Bose–Hubbard model on the square–octagon lattice at filling 1/2

Each site of the infinite square–octagon lattice (the 4.8.8 tiling, whose squares are joined by link bonds) holds any number of bosons, n = b†b. A site has 2 square bonds and 1 link bond.
H = −Σ_square K_ij − ¼ Σ_link K_ij + Σ u_i, with K_ij = b_i†b_j + h.c. and u = n(n − 1).
Bound e, the lowest energy per site at mean density ⟨n⟩ = 1/2.

Bounds and percentage ranges are rounded outwards (lower ends down, upper ends up). Gaps and other percentages come from the printed numbers.

Anderson's bound writes H as a sum of overlapping cluster Hamiltonians h, each at least its lowest level. A chemical potential handles the density: replacing u by v = u + 1.4n shifts e by 0.7. Each h conserves N = Σ n, so small N can be diagonalized (levels at or near the minimum are rounded down, to certified floors). For the tail of large N, h is bounded by a sum of one-site floors, since ±K_ij ≤ n_i + n_j.
A square bond has h = −K₁₂ + (4/9)(v₁ + v₂). On |1, 1⟩, |2, 0⟩ (symmetrized) it is [56/45, −2; −2, 32/15]. For N = 0…2 the lowest levels are 0, −0.3778, −0.36. For whole n the floor is (4/9)n² − (37/45)n ≥ 0.6n − 16/15 on each end, so h ≥ 0.6N − 32/15, which is at least −0.3334 from N = 3 on.
A link bond has 1/4 times the h of a square bond.
So e ≥ −0.7 − 0.3778 + 1/2 × (−0.0945) ≥ −1.126.

For the star of bonds around a site, let h be 0.59u + 0.87n at the centre, plus the mean of 0.4u + 0.81n − K over its 2 square neighbours, plus 0.01u + 0.12n − 0.125K for its link neighbour. For N = 0…4 the lowest levels are 0, −0.1291, −0.128, −0.073, 0.009, and none is below 0.114 from there to N = 9. For whole n the floor is 0.59n² − 0.845n ≥ 0.1n − 0.355 on the centre, 0.2n² − 0.295n ≥ 0.1n − 0.195 on each of 2 tips and 0.01n² − 0.015n ≥ 0.1n − 0.33 on one tip, so h ≥ 0.1N − 1.075, which is at least −0.075 from N = 10 on. The stars add up to H with u replaced by u + 1.8n, so e ≥ −0.9 − 0.1291 ≥ −1.030.

Trial states bound e from above. The best Gutzwiller product of one-site states that was found has probabilities P(0), P(1), … ≈ 0.564, 0.375, 0.058, 0.003, <0.001, … with |⟨b⟩| = 0.69. From its unrounded amplitudes, on-site energy 0.1357 and hopping −1.0786 give e ≤ −0.942. Products of clusters of 2 sites, holding 1/2 of the square bonds, give −0.951. Those of 4 sites, holding all the square bonds, give −0.974.

In the table, a cluster's bonds first have equal weights within a class, each with its share of its ends. Then each u, n and bond gets its own weight. The chemical potential is optimized for every entry. Sectors up to the listed N (lower for a row's smaller clusters) are certified one by one, on symmetric states, which hold the lowest level by Perron–Frobenius. A double star is a bond and every bond that touches it. 'With all neighbours' adds every adjacent site, and all bonds among them. A ball of radius 2 has the sites within two steps of one, and their bonds. An asterisk means that the tail's floor is reached, so a higher N could do better. Gaps from the reweighted bounds to −0.974 are relative to T = 1.08, the size of the hopping energy in the cluster product.
clusters | sites | N ≤ | states in the largest sector | e ≥ (equal) | e ≥ (reweighted) | gap | seconds
bonds | 2, 2 | 24 | 13 | −1.126 | −1.126 | 14% | 0.3
stars | 4 | 9 | 125 | −1.029 | −1.028* | 5.0% | 0.3
4-rings + link bonds | 4, 2 | 6 | 16 | −1.040 | −1.032 | 5.4% | 0.07
double stars | 6, 6 | 13 | 4284 | −1.012 | −1.004 | 2.8% | 2
bonds with all neighbours | 6, 6 | 13 | 4284 | −1.009 | −1.003 | 2.7% | 2
4-rings with all neighbours | 8 | 17 | 45342 | −0.997* | −0.995* | 1.9% | 15
balls of radius 2 | 9 | 16 | 227007 | −0.999 | −0.993* | 1.8% | 170

For the balls of radius 2, leaving the weights of n, of u or of the bonds unoptimized gives −0.997, −0.995 or −0.997. With all weights free, also making equivalent sites agree on every P(n) up to n = 4 adds nothing visible. Thus −0.993 ≤ e ≤ −0.974, and the Gutzwiller bound is too high by 2.9% to 4.8% of T.

With the hopping scaled by s, using reweighted bonds with all neighbours:
s | e ≥ | Gutzwiller e ≤ | its largest |⟨b⟩|
1/4 | −0.215 | −0.180 | 0.62
1/2 | −0.466 | −0.417 | 0.67
3/4 | −0.731 | −0.675 | 0.68
5/4 | −1.277 (limited by the tail) | −1.214 | 0.70
3/2 | −1.553 (limited by the tail) | −1.488 | 0.70
2 | −2.109 | −2.040 | 0.70
As e is concave in s, the true hopping energy at s = 1 is at least (−2.109 + 0.974)/1 = −1.135 and at most (−0.974 + 0.466)/0.5 = −1.016.